The kinetic energy of HSB from density matrices under an energy cap

HSB lies in the yz plane, with z pointing from S to B and H on the +y side. It has S–H = 1.36 Å, S–B = 1.81 Å and ∠HSB = 87°. Ĥ is the Coulomb Hamiltonian of 8 electrons (14 more are frozen) in 8 orbitals: 7a′² 8a′² 2a″² 9a′² of Hartree–Fock (RHF) in cc-pVDZ, and the 4 virtual combinations closest to the STO-3G space. Its rounded integrals define a finite-basis problem, not the continuum one. Energies are in mEh, with totals counted from E(RHF) = −422.717 Eh. The Fock levels are 7a′ −614 (47% on S), 8a′ −550 (73% on S), 2a″ −423 (89% on S), 9a′ −348 (82% on B), 10a′ 171 (94% on B), 3a″ 188 (89% on B), 11a′ 353 (50% on S) and 12a′ 479 (53% on B). Percentages are uncertified weights of orbitals on atoms and, below, of vectors in excitations i → a of the RHF determinant (only the largest are listed).

ψ is the lowest of 924 ¹A′ states (in Cs), and A is the kinetic energy, ½Σp² over the 8 active electrons (in Eh). Operators are projected on these states. Enclose ⟨A⟩ in ψ by semidefinite programs over the 616 elements of the one- and two-electron density matrices, given the electron number N, the spin S and an upper bound U on the energy. Bounds are rounded outwards. Widths are taken from the printed bounds; other table entries, intermediate steps and diagnostics use unrounded values.

The one-electron matrix of A has the rounded eigenvalues 0.88, 0.95, 0.98, 1.2, 1.73, 2.03, 3.05, 3.23. Filling the unrounded ones from either end with 4 pairs gives A₋ = 8 ≤ A ≤ A₊ = 20.1. Shell by shell, RHF gives 2×1.424 (7a′) + 2×1.666 (8a′) + 2×1.556 (2a″) + 2×1.110 (9a′) ≈ 11.51. Every state has ⟨O†O⟩ ≥ 0 for O ~ aa (D), a†a† (Q) and a†a (G), and ⟨O†O + OO†⟩ ≥ 0 for aaa (T1). For O ~ a†a that keep its spin and spatial symmetry, the eigenstate ψ also obeys 16 Brillouin equations ⟨[Ĥ, O]⟩ = 0 (B) and, being the lowest, stability, ⟨[O†, [Ĥ, O]]⟩ ≥ 0 (St). So ⟨A⟩ lies between the extremes of A over all density matrices that pass these tests and have ⟨Ĥ⟩ ≤ U; no gap is needed. With U = −59.45, from full CI, verified dual solutions give these intervals, whose widths are in units of 0.0334, the distance from RHF's 11.5115 to the uncertified true 11.5449:
conditions | largest block | seconds | energy ≥ | ⟨A⟩ | width
D and occupations ≤ 2 | 24 | 0.47 | −1847 | [8.7, 18.2] | 280
DQ | 24 | 0.55 | −894 | [10.1, 15.7] | 170
DQG | 40 | 1.8 | −72 | [11.17, 11.97] | 24
DQG + B | 40 | 1.6 | −72 | [11.46, 11.69] | 6.9
DQG + T1 | 94 | 7.8 | −64.4 | [11.31, 11.82] | 15
DQG + T1 + B | 94 | 7.4 | −64.4 | [11.49, 11.64] | 4.5

B removes 71% of the DQG width. It cannot raise the energy bound, since the relaxed set is closed under orbital rotations. T1 takes the distance from that bound to U from 12.55 to 4.95, for which a square-root law predicts a width of 0.8×√(4.95/12.55) ≈ 0.50; it is 0.51. Keeping occupations between 0 and 2, DQG + B gives [11.45, 11.78] without D, [11.45, 11.75] without Q and [11.0, 15.6] without G.

On states of this N and S, with the squares O†O sorted by O's spin, the DQG certificates read, with rounded multipliers, A − 11.17 ⪰ 0.0149(U − Ĥ) + squares, whose mean in ψ includes 69% from singlet G, 16% from triplet G and 7.7% from singlet Q; and 11.97 − A ⪰ 0.0174(U − Ĥ) + squares, whose mean in ψ includes 64% from singlet G, 16% from triplet G and 11% from singlet Q. DQG's extreme one-electron density matrices (uncertified) differ most in:
element | of A | at the minimum | in ψ | at the maximum
9a′–12a′ | 0.57 | −0.041 | 0.031 | 0.132
2a″–3a″ | 0.52 | −0.156 | −0.057 | 0.013
7a′–11a′ | 0.72 | −0.082 | −0.001 | 0.079
8a′–11a′ | 0.41 | −0.064 | −0.009 | 0.036
The minimum has |⟨[Ĥ, O]⟩| = 170 for the rotation of 7a′ into 11a′, and a violated doublet T1 condition, led by a(9a′) a(9a′) a(3a″). The maximum has |⟨[Ĥ, O]⟩| = 170 for the rotation of 7a′ into 11a′, and a violated doublet T1 condition, led by a(9a′) a(9a′) a(11a′).

Looser caps give these intervals, beside the extremes over genuine states under the same cap:
cap U | all ¹A′ states (uncertified) | DQG | DQG + B | DQG + B + St
none | – | [8.0, 20.1] | [10.9, 19.2] | [11.2, 15.9]
0 (RHF) | [10.7, 12.5] | [10.6, 12.6] | [11.38, 12.01] | [11.38, 12.01]
−56.2 (CISD) | [11.35, 11.75] | [11.12, 12.02] | [11.45, 11.72] | [11.45, 11.72]
−59.45 (full CI) | [11.538, 11.552] | [11.17, 11.97] | [11.46, 11.69] | [11.46, 11.69]

Under the RHF and CISD caps, DQG + B gives a narrower interval than perfect knowledge of which density matrices belong to states would. With no cap, B and St leave 39% of DQG's interval, and B alone 69%. Every interval contains the RHF value, 11.511, so the direction of the correlation shift is not decided.